Onsager's bound for 120 line charges in a quartic trap

120 classical line charges (or point vortices) move in a plane, each of charge q = 1. A pair at distance r has the energy −qq′ ln r, and the trap gives each particle ρ⁴/4 + ρ²/2, where ρ is its distance from the centre. Enclose the lowest energy E₀.

Bounds are rounded outwards (lower ones down, upper ones up). Gaps come from the printed bounds.

Onsager's idea is to smear each charge over a disc of radius a. By Newton's theorem that can only lower the repulsions, and it adds the self-energy q²(1/8 − ½ ln a). The result is a charged fluid, whose energy is convex in its density, so it can't lie below the fluid's equilibrium.

Averaging over the disc takes ρ² to ρ² + (1/2)a² and ρ⁴ to ρ⁴ + 2a²ρ² + (1/3)a⁴. With a = 0.26 (the best in a scan by steps of 0.01), a disc in the well W = ρ⁴/4 + 0.9324ρ²/2 thus has the true trap energy plus 0.016138. In equilibrium Gauss's law puts the charge y = ρW′ = ρ⁴ + 0.9324ρ² within ρ, so the fluid runs from ρ = 0 to R = 3.24009, where y = 120. Its energy ∫ (−y ln ρ + W) dy is the rise of 0.1875ρ⁸ + 0.5439ρ⁶ + 0.326014ρ⁴ between them, less 7200 ln R, which is −5521.606 with the unrounded edges and coefficients. Correcting 120 trap energies, and removing 120 self-energies of 0.79854, gives E₀ ≥ −5619.37. These other radii do worse:
a | coefficient of ρ²/2 | outer edge | self-energy | lower bound
0.06 | 0.9964 | 3.235 | 1.5317 | −5679.3
0.16 | 0.9744 | 3.237 | 1.0413 | −5630.1
0.36 | 0.8704 | 3.245 | 0.6358 | −5627.1
0.46 | 0.7884 | 3.251 | 0.5133 | −5648.2
0.66 | 0.5644 | 3.267 | 0.3328 | −5724.1
In every row, the inner edge is 0.

The best of 300 numerical descents gives −5619.37 ≤ E₀ ≤ −5616.18. Its particles lie at these ρ:
fluid | crystal | 2a | median distance to the nearest particle
0.00–3.24 | 2 at 0.73, 8 at 1.42–1.51, 4 at 1.61, 24 at 2.04–2.23, 35 at 2.59–2.70, 47 at 3.03–3.06 | 0.52 | 0.43

Overlapping discs account for 11.8% of the gap (uncertified, from unrounded values): 143 pairs within 0.52, the closest at 0.39. The rest is the smeared crystal's energy above the fluid's. Relative to Σq² = 120, the gap is 2.7%.